Proving the ground-state spin of a seven-site cluster with 13 bonds as a site energy varies

The seven sites have one orbital each, and the 13 bonds are 1–2–…–7, 1–4, 1–6, 2–6, 3–5, 3–7, 4–7 and 5–7. The Hamiltonian is H = −t Σ hᵢⱼ + U Σ nᵢ↑nᵢ↓, where hᵢⱼ = Σσ (c†ᵢσ cⱼσ + h.c.) hops along a bond. Here t = −1 and U = 12, so energies are in units of |t|.

Let H(λ) be this Hamiltonian with the energy of sites 3 and 4 lowered by λ. E(S) is the finite model's lowest energy with six electrons and total spin S. Which spin is lowest at each point of 0.5 ≤ λ ≤ 3?

Lower bounds are rounded down, intervals where the spin is proved are rounded inwards, and those that contain a crossing outwards. Percentages come from the printed intervals.

Values on a grid prove nothing in between, but each E is a minimum of functions linear in λ, and so is concave. It therefore lies above the chord through any two lower bounds, between their points, and below the straight line ⟨H(λ)⟩ of any one trial state, whose slope is that state's occupation of the shifted sites, with a minus sign. The lower bounds below come from verified Cholesky factorizations (the numbers of multiplets are 490 for S = 0 and 588 for S = 1; 0.8 s in all), and the lines from the lowest state at each point, rounded upwards.

λ | E(0) ≥ | line above E(0) | E(1) ≥ | line above E(1) | other spins ≥
0.5 | −5.1332 | −4.1951 − 1.876λ | −5.2371 | −4.3592 − 1.7554λ | −4.9660
1.47 | −6.9943 | −4.1254 − 1.9515λ | −6.9945 | −4.2603 − 1.8598λ | −6.7037
1.5 | −7.0529 | −4.1231 − 1.9531λ | −7.0503 | −4.2566 − 1.8624λ | −6.7590
3 | −10.0270 | −4.0075 − 2.0064λ | −9.9385 | −3.9877 − 1.9835λ | −9.6002

The lines above E(0) from λ = 1.5 and 3 meet at λ ≈ 2.16886, at a height of −8.3591. The nearest rival chord, under E(1), is at −8.3382 there and clears both ends too, so S = 0 on that whole interval. The points were chosen one at a time, each near the middle of a long stretch that was still open. Using every interval's chords and the lines from its two ends, they decide this much:

point added | proved | share of the range left open
0.5 and 3 | S = 1 on (0.5, 1.01); S = 0 on (2.3, 3) | 52%
1.5 | S = 1 on (0.5, 1.452); S = 0 on (1.483, 3) | 1.2%
1.47 | S = 1 on (0.5, 1.4684) and (1.47, 1.4703); S = 0 on (1.4737, 3) | 0.20%

The triplet and the singlet cross somewhere in 1.4703 ≤ λ ≤ 1.4737. At λ = 1.47 their lines' slopes are −1.8598 and −1.9515, so raising λ favours the singlet.